10 repelling beads joined by 9 springs into a tree

Classical beads a to j move in three dimensions. Each of the springs ab, bc, bj, cd, de, ef, fg, gh, gi has the energy r²/2, and each of the 45 pairs of beads adds −ln r, r being their distance. Springs can cross. Enclose the lowest energy E₀.

Bounds are rounded outwards (lower ones down, upper ones up), the best c down, and energies in other dimensions up. Gaps come from the printed bounds.

For any w > 0, −ln r ≥ m(w) − wr²/2 with m = (1 + ln w)/2, and equality at w = 1/r². Giving each pair a weight w leaves Σ m(w) plus a quadratic form in the positions, with the matrix Ω = L − L(w), where L is the springs' graph Laplacian and L(w) that of the weights. So Ω ⪰ 0 proves E₀ ≥ Σ m(w).

Equal weights. The degrees are 1, 3, 2, 2, 2, 2, 3, 1, 1, 1, and det(λ − L) = λ(λ − 1)²(λ³ − 7λ² + 13λ − 5)(λ⁴ − 9λ³ + 25λ² − 21λ + 2). Its lowest nonzero root, 0.10878, must cover the eigenvalue 10w of L(w), so w = 0.01087 (rounded down) and E₀ ≥ −79.24.

Paths. There are 9, 10, 7, 6, 5, 4, 4 pairs at graph distances D = 1, 2, 3, 4, 5, 6, 7. Try w = c/D². By Cauchy–Schwarz a pair's r² is at most D times the sum of r² along a shortest path, so it loads each spring there by c/D, shared equally among such paths. The loads, divided by c, are
de: 1 + 2/2 + 3/3 + 6/4 + 5/5 + 4/6 + 4/7 = 6.7381
cd ef: 1 + 2/2 + 4/3 + 4/4 + 5/5 + 4/6 + 4/7 = 6.5714
bc fg: 1 + 3/2 + 3/3 + 3/4 + 3/5 + 4/6 + 4/7 = 6.0881
ab bj gh gi: 1 + 2/2 + 1/3 + 1/4 + 1/5 + 1/6 + 2/7 = 3.2357
Loads up to 1 keep Ω ⪰ 0, so c ≈ 0.1484. The unrounded c gives m ≈ −0.4539, −1.1470, −1.5525, −1.8402, −2.0633, −2.2456, −2.3998 and E₀ ≥ −66.37. Testing Ω directly allows c = 0.1728, for −62.94.

Free weights. E is convex in the Gram matrix of the beads, so its minimum in 9 dimensions is easy to find, and its unrounded distances give the best w, here rounded down.
pairs | D | r | w | m
ab bj gh gi | 1 | 1.615 | 0.383 | 0.0201
bc fg | 1 | 2.577 | 0.15 | −0.4486
cd ef | 1 | 2.653 | 0.142 | −0.4760
de | 1 | 2.685 | 0.138 | −0.4903
ac cj fh fi | 2 | 3.972 | 0.0633 | −0.8799
aj hi | 2 | 2.003 | 0.249 | −0.1952
bd eg | 2 | 5.230 | 0.0365 | −1.1552
ce df | 2 | 5.339 | 0.035 | −1.1762
ad dj eh ei | 3 | 6.573 | 0.0231 | −1.3840
be dg | 3 | 7.915 | 0.0159 | −1.5707
cf | 3 | 7.992 | 0.0156 | −1.5802
ae dh di ej | 4 | 9.236 | 0.0117 | −1.7241
bf cg | 4 | 10.568 | 0.00895 | −1.8581
af ch ci fj | 5 | 11.877 | 0.00708 | −1.9752
bg | 5 | 13.145 | 0.00578 | −2.0767
ag bh bi gj | 6 | 14.447 | 0.00479 | −2.1706
ah ai hj ij | 7 | 15.742 | 0.00403 | −2.2570
Ω has the diagonal 0.25, 2.007, 1.508, 1.563, 1.563, 1.508, 2.007, 0.25, 0.25, 0.25, and exact elimination finds only the positive pivots 0.250, 0.484, 0.498, 0.473, 0.411, 0.255, 0.260, 0.0005, 0.0002. So E₀ ≥ −59.390. Weights of 14 digits (<0.01 s) give −59.352831, and with the best of 150 descents in 3D,
−59.352831 ≤ E₀ ≤ −59.352830.

Relative to the spring energy, which the virial theorem fixes at 22.5, the gap is 88% with equal weights, 31% with paths, 16% with the best c and under 0.0001% with free weights. The relaxed optimum spans 3 dimensions (numerically), with Σx² = 368, 2.01, 2.01 along its principal axes. The best energies found in 1D (−37.1467) and in 2D (−59.3527) obey the same bound.